Does a stack of six dielectric layers reflect at every angle up to 60°?

An infinite stack of period 1 has thicknesses d = 0.1, 0.05, 0.15, 0.25, 0.35 and 0.1 and permittivities ε = 20, 16, 4, 2, 2.5 and 10. Let ν be the period over the vacuum wavelength, and λ = (2πν)². Light that has angle θ in vacuum obeys −(p u′)′ = λ w u, with p = 1 and w = ε − sin²θ for TE waves, or p = 1/ε and w = 1 − sin²θ/ε for TM waves. The first gap runs from ν₁ to ν₂. Is any frequency in it for both polarizations and all θ ≤ 60°?

Bounds are rounded outwards (lower ones down, upper ones up). Percentages come from the printed numbers.

As θ grows w falls, so by min–max every edge rises, and only ν₂ at 0° and ν₁ at 60° matter. At 0° the two polarizations have the same bands, so start there with TE. The edges are the two lowest antiperiodic eigenvalues λⱼ = 1/xⱼ, and by Hadamard's theorem the period's transfer matrix has (2 + tr T)/4 = Π(1 − λxⱼ). A layer with r = d/p, m = wd and φ² = λrm multiplies (u, pu′) by [[cos φ, r sin φ/φ], [−λm sin φ/φ, cos φ]]. The running product T is a power series with exact rational coefficients, shown here cut short and rounded:

through layer | r | m | T₁₁ | T₁₂ | T₂₁ | T₂₂
1 | 0.1 | 2 | 1 − 0.1λ + 0.0016667λ² | 0.1 − 0.0033333λ | −2λ + 0.066667λ² | 1 − 0.1λ + 0.0016667λ²
2 | 0.05 | 0.8 | 1 − 0.22λ + 0.0077333λ² | 0.15 − 0.010667λ | −2.8λ + 0.192λ² | 1 − 0.2λ + 0.0069333λ²
3 | 0.15 | 0.6 | 1 − 0.685λ + 0.053071λ² | 0.3 − 0.049667λ | −3.4λ + 0.459λ² | 1 − 0.335λ + 0.024021λ²
4 | 0.25 | 0.5 | 1 − 1.5975λ + 0.22899λ² | 0.55 − 0.157375λ | −3.9λ + 1.0244λ² | 1 − 0.5475λ + 0.073568λ²
5 | 0.35 | 0.875 | 1 − 3.1156λ + 0.90574λ² | 0.9 − 0.45108λ | −4.775λ + 3.0641λ² | 1 − 1.1819λ + 0.32358λ²
6 | 0.1 | 1 | 1 − 3.6431λ + 1.3763λ² | 1 − 0.61594λ | −5.775λ + 6.4351λ² | 1 − 2.1319λ + 0.84917λ²

The full, unrounded product has
(2 + tr T)/4 ≈ 1 − 1.44375 λ + 0.5563679 λ² − 0.08607410 λ³ + 0.007178554 λ⁴ − 0.0003739345 λ⁵ + …

The xⱼ are the Green's operator's eigenvalues, all positive, and Newton's identities give its traces sₙ = Σ xⱼⁿ:
s₁ = Σr Σm/4 = 1×5.775/4 = 1.44375
s₂ ≈ 1.44375 s₁ − 0.5563679 × 2 ≈ 0.9716783
s₃ ≈ 1.44375 s₂ − 0.5563679 s₁ + 0.08607410 × 3 ≈ 0.8578267
s₄ ≈ 1.44375 s₃ − 0.5563679 s₂ + 0.08607410 s₁ − 0.007178554 × 4 ≈ 0.7934319
s₅ ≈ 1.44375 s₄ − 0.5563679 s₃ + 0.08607410 s₂ − 0.007178554 s₁ + 0.0003739345 × 5 ≈ 0.7433920

Since x₁ ≤ s₁, ν₁ ≥ 0.132 (Lyapunov, Krein). The ratio sₙ/sₙ₋₁ bounds x₁ from below, being a weighted mean of the xⱼ. Likewise the roots of (s₃ − xs₂)(s₅ − xs₄) = (s₄ − xs₃)² are Ritz values, and bound x₁ and x₂ from below. From these s₂ to s₅, x² − 1.18855x + 0.232728 ≈ 0, so x₁ ≥ 0.94131 and x₂ ≥ 0.247. Each leaves less of s₅ for the other: x₁⁵ + x₂⁵ ≤ s₅, with x₂ ≤ x₁, gives x₁ ≤ 0.94219 and x₂ ≤ 0.338. The exact traces confirm all four. Without rounding, in terms of ν = 1/(2π√x), and ending at other traces, against a true gap of about 0.13752 (uncertified, from the roots of 2 + tr T):

last trace | ν₁ | ν₂ | share of the gap proved
1 | ≥ 0.132 | ≥ 0.187 | none
2 | [0.160, 0.195] | ≥ 0.190 | none
3 | [0.1632, 0.1694] | ≥ 0.213 | 31.7%
4 | [0.1638, 0.1649] | [0.238, 0.445] | 53.2%
5 | [0.163965, 0.164042] | [0.274, 0.321] | 80.0%
6 | [0.1639810, 0.1639856] | [0.293, 0.305] | 93.8%
7 | [0.1639821, 0.1639824] | [0.2998, 0.3021] | 98.8%
8 | [0.1639821, 0.1639822] | [0.30117, 0.30162] | 99.8%
9 | [0.1639821, 0.1639822] | [0.301436, 0.301520] | 99.95%

For TM at 60°:

through layer | r | m | T₁₁ | T₁₂ | T₂₁ | T₂₂
1 | 2 | 0.09625 | 1 − 0.09625λ + 0.0015440λ² | 2 − 0.064167λ | −0.09625λ + 0.0030880λ² | 1 − 0.09625λ + 0.0015440λ²
2 | 0.8 | 61/1280 | 1 − 0.19231λ + 0.0063990λ² | 2.8 − 0.184375λ | −0.14391λ + 0.0098125λ² | 1 − 0.210625λ + 0.0071029λ²
3 | 0.6 | 0.121875 | 1 − 0.31522λ + 0.020593λ² | 3.4 − 0.42044λ | −0.26578λ + 0.039998λ² | 1 − 0.58844λ + 0.041656λ²
4 | 0.5 | 0.15625 | 1 − 0.48717λ + 0.054890λ² | 3.9 − 0.85398λ | −0.42203λ + 0.10167λ² | 1 − 1.1588λ + 0.13751λ²
5 | 0.875 | 0.245 | 1 − 0.96364λ + 0.21118λ² | 4.775 − 2.3172λ | −0.66703λ + 0.27501λ² | 1 − 2.2214λ + 0.50699λ²
6 | 1 | 0.0925 | 1 − 1.6769λ + 0.54140λ² | 5.775 − 4.7749λ | −0.75953λ + 0.39643λ² | 1 − 2.7094λ + 0.83124λ²

The full, unrounded product has
(2 + tr T)/4 ≈ 1 − 1.096573 λ + 0.3431586 λ² − 0.04309621 λ³ + 0.002912659 λ⁴ − 0.0001228113 λ⁵ + …

s₁ = Σr Σm/4 = 5.775×0.75953125/4 = 1122891/1024000
s₂ ≈ 1.096573 s₁ − 0.3431586 × 2 ≈ 0.5161554
s₃ ≈ 1.096573 s₂ − 0.3431586 s₁ + 0.04309621 × 3 ≈ 0.3189922
s₄ ≈ 1.096573 s₃ − 0.3431586 s₂ + 0.04309621 s₁ − 0.002912659 × 4 ≈ 0.2082826
s₅ ≈ 1.096573 s₄ − 0.3431586 s₃ + 0.04309621 s₂ − 0.002912659 s₁ + 0.0001228113 × 5 ≈ 0.1385966

From these s₂ to s₅, x² − 0.886385x + 0.144273 ≈ 0, so x₁ ≥ 0.67154 and x₂ ≥ 0.214. Then x₁ ≤ 0.67309 and x₂ ≤ 0.290. The exact traces confirm all four. Without rounding, in terms of ν = 1/(2π√x), and ending at other traces, against a true gap of about 0.1285:

last trace | ν₁ | ν₂ | share of the gap proved
1 | ≥ 0.151 | ≥ 0.214 | none
2 | [0.187, 0.232] | ≥ 0.223 | none
3 | [0.1925, 0.2025] | ≥ 0.241 | 30.0%
4 | [0.1936, 0.1959] | [0.262, 0.493] | 51.4%
5 | [0.19399, 0.19422] | [0.296, 0.344] | 79.2%
6 | [0.194045, 0.194061] | [0.315, 0.326] | 94.1%
7 | [0.1940497, 0.1940507] | [0.3212, 0.3232] | 98.9%
8 | [0.1940500, 0.1940501] | [0.32232, 0.32267] | 99.8%
9 | [0.1940500, 0.1940501] | [0.322517, 0.322579] | 99.97%

So ν₁ at 60° lies in [0.1940500, 0.1940501] for TM, and nine traces likewise put it in [0.1706, 0.1707] for TE, against [0.301436, 0.301520] for ν₂ at 0°. Hence 0.1940501 < ν < 0.301436 is in the gap throughout, which is 78% of the gap proved at 0°.